Lower bounds from smaller clusters, for charges (+3, +3, −4, −2) of masses (10, 10, 3, 1) in a plane

Four point charges move in a continuous plane, with H = Σ pᵢ²/2mᵢ + Σᵢ<ⱼ qᵢqⱼ/rᵢⱼ and ħ = 1. Particles 1 to 4 have charges +3, +3, −4, −2 and masses 10, 10, 3, 1. E is the bottom of the spectrum, at zero total momentum, with identical particles symmetric in space. Labels such as 13 name groups of particles. Bound E by splitting H.

Bounds are rounded outwards (lower ones down, upper ones up). Gaps, and percentages of them, come from the printed numbers.

If H is split into pieces, E is at least the sum of their ground energies. An attraction −g/r with kinetic energy νk²/2, where the momentum k is conjugate to the separation, has the ground energy −2g²/ν. An isolated pair has ν = 1/mᵢ + 1/mⱼ:
attracting pairs | g | ν | energy alone
13, 23 | 12 | 13/30 | −664.6
14, 24 | 6 | 1.1 | −65.45

Drop the repulsions (12, 34) and divide each particle's kinetic energy equally among its attractions. Rounded down, the pairs get ν₁₃ = ν₂₃ = 0.2166; ν₁₄ = ν₂₄ = 0.55, so E ≥ −2[2 × 144/0.2166 + 2 × 36/0.55] ≥ −2921.1. Better, particle 1 gives all to 13; 2 gives all to 23; 3 gives 0.5 to 13 and 0.5 to 23; 4 gives 0.5 to 14 and 0.5 to 24. Then ν₁₃ = ν₂₃ = 4/15; ν₁₄ = ν₂₄ = 0.5, and E ≥ −2[2 × 144/(4/15) + 2 × 36/0.5] = −2448.0.

At zero total momentum p₁ can be eliminated, and any combination Σcₙpₙ with cⱼ − cᵢ = 1 (and c₁ = 0) is conjugate to the separation of i and j. A semidefinite program picks
k₁₃ = 0.528p₂ + p₃ + 0.343p₄, ν₁₃ = 0.352
k₁₄ = 0.054p₂ + 0.035p₃ + p₄, ν₁₄ = 0.551
k₂₃ = −0.528p₂ + 0.472p₃ − 0.184p₄, ν₂₃ = 0.352
k₂₄ = −0.054p₂ − 0.019p₃ + 0.946p₄, ν₂₄ = 0.551
To three decimals, Σνk² is 0.199p₂² + 0.431p₃² + 1.097p₄² + 0.199p₂·p₃ + 0.199p₂·p₄ + 0.199p₃·p₄, and twice the kinetic energy is 0.2p₂² + 0.433p₃² + 1.1p₄² + 0.2p₂·p₃ + 0.2p₂·p₄ + 0.2p₃·p₄. Unrounded, the latter minus the former is positive semidefinite. So E ≥ −2[2 × 144/0.352 + 2 × 36/0.551] ≥ −1897.8.

A triple can also keep part of a repulsion. Each takes a positive part of the kinetic form, which fixes its three ν (rounded here, with their shares of the isolated values; the rest of each is spent in triples that lack that pair). Its energy is at least inf (hφ)/φ for its Hamiltonian h and any φ > 0 (Barta). Here log φ is a polynomial of 255 terms in compactified distances, and Bernstein expansions verify the infimum. With optimized shares:
134 (and likewise 234): potential −1.8/r₁₃ − 6/r₁₄ + 4/r₃₄, with ν₁₃ = 0.06642 (15%), ν₁₄ = 0.60779 (55%), ν₃₄ = 0.46579 (35%). Its pair 14 alone would have −118.5, and the triple is above −119.69.
123: potential −10.2/r₁₃ − 10.2/r₂₃ + 9/r₁₂, with ν₁₃ = 0.3631 (84%), ν₂₃ = 0.3631 (84%), ν₁₂ = 0.1195 (60%). Its pair 13 alone would have −573.1, and the triple is above −728.41.
No attraction goes to 124. So E ≥ −2 × 119.69 − 728.41 ≥ −967.8.

From above, 200 correlated Gaussians give E ≤ −927.7, in ball arithmetic. Relative to that energy:
pieces | E ≥ | gap | seconds
pairs, equal shares | −2921.1 | 215% | –
pairs, tuned shares | −2448.0 | 164% | –
pairs, mixed momenta | −1897.8 | 105% | 0.02
triples | −967.8 | 4.3% | 60
Thus −967.8 ≤ E ≤ −927.7, from the row for triples. Triples close 96% of the gap that pairs leave.

The rest is uncertified. The triples' own trial energies add up to −958.6, so up to about 23% of their gap comes from bounding them, and the rest from the splitting. With the repulsions dropped, the best triples would give about −1800. In the Gaussian state the repulsion is 423 (12) and 120 (34), or 56% of the pairs' gap of 970.1. Each triple's mean in that state exceeds its bound. The last column is the loss, relative to |E|, of the best splitting without that triple and its copies.
triple | mean | excess, over all copies | loss without it
134 (×2) | −104.90 | 29.58 | 17%
123 | −718.00 | 10.41 | 73%

The relaxations' optimal ⟨1/r⟩, beside the Gaussian state's:
pairs | coupling | pairs' optimum | triples' optimum | Gaussians
12 | +9 | dropped | 43 | 47.0
13, 23 | −12 | 136 | 89 | 91.8
14, 24 | −6 | 43.6 | 22 | 16.3
34 | +8 | dropped | 14 | 15.0